Ten spin-polarized fermions on Haldane's sphere at 2l = 16 with Gaussian repulsion

N = 10 spin-polarized fermions share the 17 orbitals of one Landau level on a sphere, a finite shell with l = 8. That is one flux quantum below the value 2l = 2 N − 3 of the Moore–Read ν = 1/2 state. With n_m the number of pairs of angular momentum 2l − m (m odd), and Haldane's pseudopotentials V_m as coefficients,
H = 0.494 n₁ + 0.257 n₃ + 0.141 n₅ + 0.083 n₇ + 0.052 n₉ + 0.036 n₁₁ + 0.028 n₁₃ + 0.024 n₁₅.
These are the rounded values for exp(−r²/8) in the n = 0 Landau level, with r the chord in magnetic lengths ℓ and radius √8. There is no neutralizing background. Bound the ground-state energy E.

Bounds are rounded outwards (lower ones down, upper ones up), and the certificate's constant down. Gaps come from the printed numbers.

The 8 numbers n_m ≥ 0 sum to 45. Spread evenly over the pair states they give 9.436, the mean energy of all 19,448 states. The occupations 01111100000111110 of the L_z orbitals give E ≤ 8.707. An unrestricted determinant (0.1 s) gives E ≤ 8.623. The best vector in 734 occupation states (70 ms) gives E ≤ 8.426. Gaps to the best upper bound are given as shares of the 1.010 gained below that mean.

Minimizing ⟨H⟩ over mean n_m, under conditions that every state obeys, bounds E from below. The rank-k density multipole has the square G_k = 10 + 2 Σ R_k(m) n_m ≥ 0, where the 6j symbol in R_k(m) = 17(−1)^m{8 8 16−m; 8 8 k} makes it a polynomial in x = (16 − m)(17 − m)/144 − 1: R₁ = x, R₂ = (144 x² + x − 48)/95. The seven holes form h_m = n_m − (3/17) w_m ≥ 0 pairs in a channel of w_m states, so n₁ ≥ 93/17, n₃ ≥ 81/17, n₅ ≥ 69/17 and so on.
With G₁ alone, the minimum 6.096 has n₅ = 285/7 and n₇ = 30/7, where R₁ ≈ −0.083, −0.375 and G₁ = 0. Dually, with rounded multipliers, every V_m ≥ 0.1575 + 0.1989 R₁, and Σ R_k n_m ≥ −5, so E ≥ 45·0.1575 − 5·0.1989 ≥ 6.093.
With G₁ and G₂ alone, the minimum 7.833 has n₃ = 23.24, n₅ ≈ 11.44 and n₁₅ = 671/65, where R₂ ≈ −0.397, −0.496, 0.958 and G₁ = G₂ = 0. Dually, again with rounded multipliers, every V_m ≥ 0.2197 + 0.3034 R₁ + 0.1079 R₂, so E ≥ 45·0.2197 − 5·0.4113 ≥ 7.830.
With G₁, …, G₃ alone, the minimum 8.194 has n₁ ≈ 2.86, n₃ ≈ 22.92, n₉ ≈ 12.54 and n₁₁ ≈ 6.68, where R₃ ≈ −0.246, −0.373, 0.360, −0.039 and G₁ = G₂ = G₃ = 0.
With G₁, …, G₄ alone, the minimum 8.201 has n₁ ≈ 3.07, n₃ ≈ 22.35, n₉ ≈ 16.03, n₁₁ ≈ 1.79 and n₁₅ ≈ 1.76, where R₄ ≈ −0.456, 0.095, −0.420, −0.281, 0.861 and G₁ = G₂ = G₃ = G₄ = 0.
Each row gives the bound, and the multipole that its minimum violates most, both from unrounded n_m.
conditions | E ≥ | gap | worst multipole | time
G_k, k ≤ 1 | 6.096 | 231% | G₂ = −33 | <1 ms
G_k, k ≤ 2 | 7.833 | 59% | G₃ = −24 | <1 ms
G_k, k ≤ 3 | 8.194 | 23% | G₉ = −5.1 | <1 ms
G_k, k ≤ 4 | 8.201 | 22% | G₇ = −11 | <1 ms
G_k, k ≤ 5 | 8.201 | 22% | G₇ = −11 | <1 ms
G_k, k ≤ 6 | 8.201 | 22% | G₇ = −11 | 1 ms
G_k, k ≤ 8 | 8.205 | 22% | G₉ = −6.6 | 2 ms
G_k, k ≤ 10 | 8.226 | 20% | all ≥ 0 | 2 ms
all G_k, holes | 8.248 | 18% | all ≥ 0 | 3 ms
Onsager's choice, subtracting the potential's own multipole expansion, gives 8.165 (gap 26%).

A rounded certificate for the full linear program subtracts
0.164 G₁ + 0.0702 G₂ + 0.0123 G₃ + 0.0002 G₁₁ + 0.0214 h₁ + 0.0015 h₇ + 0.0006 h₉
from H, leaving the constant −2.34332 and pair energies ≥ 0.23534. So E ≥ 45·0.23534 − 2.34332 ≥ 8.246. The best trial state's excess of 0.180 over that sits, by unrounded values, in G₂ (51%), G₃ (27%) and h₁ (16%), with the other 6% in smaller terms. The unrounded certificate, which isn't printed, proves the stronger 8.248.

For cubic O, O†O + OO† has no three-body part, so it constrains the n_m too. Its positivity for O = a†a†a† (T1: 19 blocks up to 3×3, 30 ms) gives 8.268 (gap 16%). Adding O = a†a†a (T2: 23 blocks up to 8×8, 80 ms) gives 8.333 (gap 9.2%). In all, 8.333 ≤ E ≤ 8.426, with the lower bound from the run with T2, whose own certificate isn't printed.

The mean n_m at each optimum, and the structure factor from all the unrounded n_m (uncertified):
m | x | spread evenly | linear program | + T1, T2 | best trial
1 | 0.67 | 10.26 | 5.47 | 6.10 | 6.79
3 | 0.26 | 8.93 | 12.33 | 12.11 | 11.10
5 | −0.08 | 7.61 | 11.76 | 8.94 | 8.85
7 | −0.38 | 6.29 | 3.35 | 5.82 | 5.82
9 | −0.61 | 4.96 | 2.65 | 4.37 | 4.72
11 | −0.79 | 3.64 | 5.41 | 3.63 | 4.16
13 | −0.92 | 2.32 | 3.09 | 2.73 | 2.62
15 | −0.99 | 0.99 | 0.95 | 1.30 | 0.95
G_k/10 for k = 1, …, 12, linear program: 0, 0, 0, 1.40, 1.32, 0.23, 0.73, 0.63, 0.24, 0.14, 0, 0.20.
+ T1, T2: 0.00, 0.05, 0.25, 1.11, 0.99, 0.74, 0.53, 0.38, 0.28, 0.25, 0.28, 0.36.
Best trial: 0.003, 0.13, 0.39, 0.89, 0.96, 0.59, 0.56, 0.43, 0.34, 0.30, 0.30, 0.37.

Adding ⟨H⟩ ≤ 8.426 and extremizing each quantity proves that every ground state has 5.83 ≤ ⟨n₁⟩ ≤ 7.60, 8.06 ≤ ⟨n₃⟩ ≤ 13.95, 3.22 ≤ ⟨G₅⟩ ≤ 16.18 and G₁ ≤ 0.551. As L(L + 1) = 72 G₁, its angular momentum is L ≤ 5, out of a possible 35.